10 repelling beads joined by 16 springs

Classical beads a to j move in a plane. Each of the springs ab, ai, bc, bf, bh, cd, cf, cj, de, dh, di, ef, fg, gh, hi, ij has the energy r²/2, and each of the 45 pairs of beads adds 1/r, r being their distance. Springs can cross. Enclose the lowest energy E₀.

Bounds are rounded outwards (lower ones down, upper ones up), the best c down, and energies in other dimensions up. Unless stated otherwise, gaps come from the printed bounds, and shares of the gap are rounded so that they add up.

For any w > 0, 1/r ≥ m(w) − wr²/2 with m = (3/2)w^(1/3), and equality at w = 1/r³. Giving each pair a weight w leaves Σ m(w) plus a quadratic form in the positions, with the matrix Ω = L − L(w), where L is the springs' graph Laplacian and L(w) that of the weights. So Ω ⪰ 0 proves E₀ ≥ Σ m(w).

Equal weights. The degrees are 2, 4, 4, 4, 2, 4, 2, 4, 4, 2, and det(λ − L) = λ(λ − 3)(λ − 5)(λ² − 6λ + 7)(λ² − 8λ + 11)(λ³ − 10λ² + 27λ − 20). Its lowest nonzero root, 1.2384, must cover the eigenvalue 10w of L(w), so w = 0.1238 (rounded down) and E₀ ≥ 33.64.

Paths. There are 16, 24, 5 pairs at graph distances D = 1, 2, 3. Try w = c/D³. By Cauchy–Schwarz a pair's r² is at most D times the sum of r² along a shortest path, so it loads each spring there by c/D², shared equally among such paths. The loads, divided by c, are
ab cj de gh: 1 + 3/4 + (4/3)/9 = 1.8981
bf cf di hi: 1 + 3/4 + (7/6)/9 = 1.8796
ai ef fg ij: 1 + 3/4 + 1/9 = 1.8611
bh cd: 1 + 3/4 + (1/2)/9 = 1.8056
bc dh: 1 + 3/4 = 1.75
Loads up to 1 keep Ω ⪰ 0, so c ≈ 0.5268. The unrounded c gives m ≈ 1.21148, 0.60574, 0.40383 and E₀ ≥ 35.94. Testing Ω directly allows c = 0.6139, for 37.82.

Free weights. E is convex in the Gram matrix of the beads, so its minimum in 9 dimensions is easy to find, and its unrounded distances give the best w, here rounded down.
pairs | D | r | w | m | r in 2D
ab cj de gh | 1 | 1.327 | 0.427 | 1.1295 | 1.23
ai ef fg ij | 1 | 1.290 | 0.466 | 1.1629 | 1.19
bc dh | 1 | 1.210 | 0.564 | 1.2393 | 1.42
bf cf di hi | 1 | 1.307 | 0.447 | 1.1469 | 1.63
bh cd | 1 | 1.227 | 0.541 | 1.2222 | 0.78
ac bj dg eh | 2 | 2.039 | 0.118 | 0.7357 | 2.15
ad be cg hj | 2 | 2.336 | 0.0784 | 0.6420 | 2.65
af ei fj gi | 2 | 2.587 | 0.0577 | 0.5796 | 2.86
ah bg ce dj | 2 | 1.751 | 0.186 | 0.8562 | 1.99
aj eg | 2 | 1.979 | 0.129 | 0.7579 | 2.18
bd ch | 2 | 1.723 | 0.195 | 0.8698 | 1.62
bi ci df fh | 2 | 1.549 | 0.269 | 0.9683 | 0.99
ae gj | 3 | 3.387 | 0.0257 | 0.4427 | 3.81
ag ej | 3 | 2.749 | 0.0481 | 0.5455 | 3.12
fi | 3 | 2.290 | 0.0832 | 0.6548 | 2.16
Ω has the diagonal 0.464, 1.175, 1.175, 1.175, 0.464, 1.437, 0.464, 1.175, 1.437, 0.464, and exact elimination finds only the positive pivots 0.464, 0.467, 0.964, 0.887, 0.007, 0.03, 0.104, 0.01, 0.004. So E₀ ≥ 39.69. Weights of 14 digits (<0.01 s) give 39.70, and with the best of 150 descents in 2D,
39.70 ≤ E₀ ≤ 41.46.

Relative to the upper bound, the gap is 19% with equal weights, 13% with paths, 8.8% with the best c and 4.2% with free weights. The relaxed optimum spans 3 dimensions (numerically), with Σx² = 9.53, 5.38, 2.16 along its principal axes. The trial has Σx² = 12.7, 6.77. Of the gap, from unrounded values, 2.8% is the quadratic form Ω, and the tangents lose 97.2%, led by the rows of bi (39.7%), bh (26.0%) and bf (13.9%). The best energies found in 1D (53.13) and in 3D (39.71) obey the same bound.